Spin conditions in density-matrix bounds: ReS, (11e, 9o)

The bond length is set to 2.09 Å. H is the Coulomb Hamiltonian of 11 electrons in the 9 natural orbitals of a CASSCF/def2-SVP (core potential on Re) solution, averaged equally over ⁴B₂ and ⁶A₁, with 10 inner orbitals (6 a₁, 2 b₁, 2 b₂) kept full. This finite model is defined by its integrals in double precision, and its lower bounds say nothing about the continuum.

Orbitals (C2v labels; main atomic weights):
1 (b₁): π; S 3p 76%, Re 5d 23%
2 (a₁): σ; S 3p 67%, Re 5d 24%
3 (b₂): π; S 3p 67%, Re 5d 32%
4 (a₁): σ on Re; Re 6s 53%, Re 5d 44%
5 (a₂), 6 (a₁): Re 5dδ
7 (b₁): π*; Re 5d 76%, S 3p 22%
8 (b₂): π*; Re 5d 67%, S 3p 31%
9 (a₁): σ*; Re 6s 32%, Re 5d 31%, S 3p 30%

The determinant Φ with occupations |222211100⟩ and unpaired spins up lies at −474.8535 hartree. E is H's lowest quartet eigenvalue, in millihartree (mEh) from there, and −E will be called the correlation energy. How much does each way of imposing the spin tighten the lower bound, and can the bounds order the quartet and the sextet of this H?

Energy bounds are rounded outwards (lower ones down, upper ones up). The gaps and percentages that follow come from the printed numbers.

⟨H⟩ is linear in the one- and two-electron density matrices (the moments), so its minimum under conditions that every state obeys is a lower bound, here certified in interval arithmetic. The minimizing moments are called the optimum. With annihilators a, occupations n = a†a and their total N, ⟨B†B⟩ ≥ 0 for any linear combination B of monomials aa (D), a†a† (Q) or a†a (G). For aaa (T1) or a†aa (T2), the three-electron terms cancel in ⟨B†B + BB†⟩ ≥ 0. T2′ is ⟨B†B + CC†⟩ ≥ 0, where C is of type a†aa and B adds single annihilators to it.

Full CI (950 ⁴B₂ functions) gives a state Ψ with the leading weights |222211100⟩ 0.817, |222121010⟩ 0.046, |221211110⟩ 0.034, |220211120⟩ 0.024, |211211111⟩ 0.019, |121211210⟩ 0.012 and occupations 1.972, 1.944, 1.870, 1.925, 1.049, 1.002, 0.977, 0.198, 0.064. Another quartet lies only about 2.4 mEh higher, so an optimum may resemble a mixture of states more than Ψ. Ψ proves E ≤ −82.630 and is numerically exact, so a lower bound's gap to that is its own slack. The lowest doublet (²A₁, led by |222221000⟩ 0.725, |222122000⟩ 0.049) is at most −42.2, the lowest sextet (⁶A₁, led by |222111110⟩ 0.926, |212111111⟩ 0.017) is at most −102.808 and the lowest octet (⁸B₂, led by |221111111⟩ 0.963, |211111112⟩ 0.020) is at most 79.1.

With only ⟨X(N − 11)⟩ = 0, for X = 1 or a†a, every spin is admitted, so the sextet caps the bound at −102.808. ⟨X(S_z − 3/2)⟩ = 0 admits every S ≥ 3/2, so the sextet caps that bound at −102.808. ⟨S²⟩ = 15/4 on spin-averaged moments admits mixtures, such as 5/8 doublet and 3/8 sextet (5/8×3/4 + 3/8×35/4 = 15/4). Those trial states give 5/8×(−42.2) + 3/8×(−102.808) ≈ −64.9, which is above E, so this mixture does no harm. One can also fix ⟨S²⟩ together with any S_z of the quartet. In the top component, S_z = 3/2, which is Ψ's and has 7 ↑ and 4 ↓ electrons, ⟨S₋S₊⟩ = 15/4 − 3/2×5/2 = 0, so ⟨XS₊⟩ = 0 as well.

Lower bounds on E, with gaps over the correlation energy (– was not run):
imposed | moments | DQG | DQG+T1 | DQG+T1+T2′ | seconds | ⟨S²⟩ at DQG
no spin | 498 | −120.9 (46%) | −115.1 (39%) | −104.2 (26%) | 0.2/0.4/3.7 | 6.78
S², averaged | 498 | −113.3 (37%) | −108.0 (31%) | −87.54 (5.9%) | 0.2/0.4/3.2 | 3.75
S_z = 3/2 alone | 1,279 | −114.2 (38%) | −108.9 (32%) | – | 1.3/2.2 | 8.00
S², S_z = 1/2 | 1,279 | −109.8 (33%) | −103.9 (26%) | – | 1.2/2.2 | 3.75
S², S_z = 3/2, S₊ | 1,279 | −94.83 (15%) | −90.41 (9.4%) | −83.895 (1.5%) | 1.7/2.6/20 | 3.75

The top component closes 60% of the averaged DQG gap. In a true quartet, the projection theorem gives that component's n↑, n↓ = n/2 ± 2/5 ⟨s·S⟩ for an orbital with occupation n and spin s. At the DQG optima (uncertified):
orbital | n↑, n↓ in Ψ | top component | averaged n | averaged ⟨s·S⟩ | implied n↑, n↓
1 | 0.997, 0.975 | 0.954, 0.962 | 1.913 | −0.114 | 0.911, 1.002
2 | 0.974, 0.970 | 0.968, 0.963 | 1.924 | −0.002 | 0.961, 0.963
3 | 0.927, 0.943 | 0.944, 0.946 | 1.901 | −0.089 | 0.915, 0.986
4 | 0.991, 0.934 | 0.985, 0.822 | 1.654 | 0.356 | 0.969, 0.685
5 | 0.991, 0.058 | 0.981, 0.075 | 1.059 | 1.071 | 0.958, 0.101
6 | 0.993, 0.009 | 0.982, 0.095 | 1.084 | 1.043 | 0.959, 0.125
7 | 0.947, 0.030 | 0.676, 0.042 | 0.736 | 0.864 | 0.714, 0.022
8 | 0.147, 0.050 | 0.460, 0.057 | 0.636 | 0.678 | 0.589, 0.047
9 | 0.032, 0.031 | 0.052, 0.039 | 0.093 | −0.057 | 0.024, 0.069
No quartet has n₁↓ = 1.002.

With S_z = 3/2 alone, the DQG optimum breaks ⟨XS₊⟩ = 0 for X = a†₅↓a₅↑.
term of XS₊ | Ψ | that optimum
a†₁↑a†₅↓a₅↑a₁↓ | 0.000 | −0.004
a†₂↑a†₅↓a₅↑a₂↓ | 0.000 | 0.000
a†₃↑a†₅↓a₅↑a₃↓ | −0.012 | −0.003
a†₄↑a†₅↓a₅↑a₄↓ | 0.000 | 0.163
n₅↓ − n₅↑n₅↓ | 0.006 | 0.180
a†₅↓a†₆↑a₆↓a₅↑ | 0.006 | 0.179
a†₅↓a†₇↑a₇↓a₅↑ | 0.004 | 0.174
a†₅↓a†₈↑a₈↓a₅↑ | −0.002 | 0.172
a†₅↓a†₉↑a₉↓a₅↑ | −0.002 | 0.001
sum | 0.000 | 0.862

Even in the top component, the DQG optimum violates T1, for example on orbitals 2 [σ], 4 [σ on Re] and 9 [σ*]. For B = a₉↑a₄↓a₂↑ (braces are anticommutators), {B†, B} = n₂↑n₄↓n₉↑ + (1−n₂↑)(1−n₄↓)(1−n₉↑) = 1 − n₂↑ − n₄↓ − n₉↑ + n₂↑n₄↓ + n₂↑n₉↑ + n₄↓n₉↑ has the mean 0.005 in Ψ, but −0.018 in that optimum. Alone, this inequality gives E ≥ −94.59, closing 2.0% of the gap.

There too, the DQG optimum violates T2, for example on orbitals 2 [σ], 4 [σ on Re] and 9 [σ*]. Take B₁ = a†₂↓a₄↓a₂↑ and B₂ = a†₉↓a₉↑a₄↓.
rounded mean of | Ψ | DQG
{B₁†, B₁} = n₂↑(1−n₂↓)n₄↓ + (1−n₂↑)n₂↓(1−n₄↓) = n₂↓ − n₂↑n₂↓ + n₂↑n₄↓ − n₂↓n₄↓ | 0.0208 | 0.0149
{B₂†, B₂} = n₄↓n₉↑(1−n₉↓) + (1−n₄↓)(1−n₉↑)n₉↓ | 0.0197 | 0.0013
{B₁†, B₂} = −[n₄↓ + (1−n₄↓)]a†₂↑a†₉↓a₉↑a₂↓ = −a†₂↑a†₉↓a₉↑a₂↓ | 0.0126 | 0.0118
In the last column the cross term's size exceeds the Cauchy–Schwarz limit √(0.0149×0.0013) = 0.0044. For B = B₁ − B₂, ⟨B†B + BB†⟩ = 0.0149 + 0.0013 − 2×0.0118 = −0.0074, against 0.0153 in Ψ. Alone, this 2×2 block gives E ≥ −94.78, closing 0.4% of the gap.

With averaged moments, the DQG optimum violates T1, for example on orbitals 2 [σ], 4 [σ on Re] and 9 [σ*]. For B = a₉↑a₄↑a₂↑, {B†, B} = n₂↑n₄↑n₉↑ + (1−n₂↑)(1−n₄↑)(1−n₉↑) = 1 − n₂↑ − n₄↑ − n₉↑ + n₂↑n₄↑ + n₂↑n₉↑ + n₄↑n₉↑ has the mean 0.003 in the averaged Ψ, but −0.012 in that optimum.

The sextet is bounded with averaged moments and ⟨S²⟩ = 35/4. With the top component's bounds and the two trial energies, that encloses its height above the quartet.
conditions | sextet ≥ | at least | at most
DQG | −115.40 | −115.40 − (−82.630) = −32.770 | −102.808 − (−94.83) = −7.978
DQG+T1 | −108.59 | −108.59 − (−82.630) = −25.960 | −102.808 − (−90.41) = −12.398
DQG+T1+T2′ | −104.014 | −104.014 − (−82.630) = −21.384 | −102.808 − (−83.895) = −18.913
DQG proves that the sextet is the lower of the two in these orbitals, and the last rung pins the splitting to a width of 2.471, or 12% of the trial energies' difference.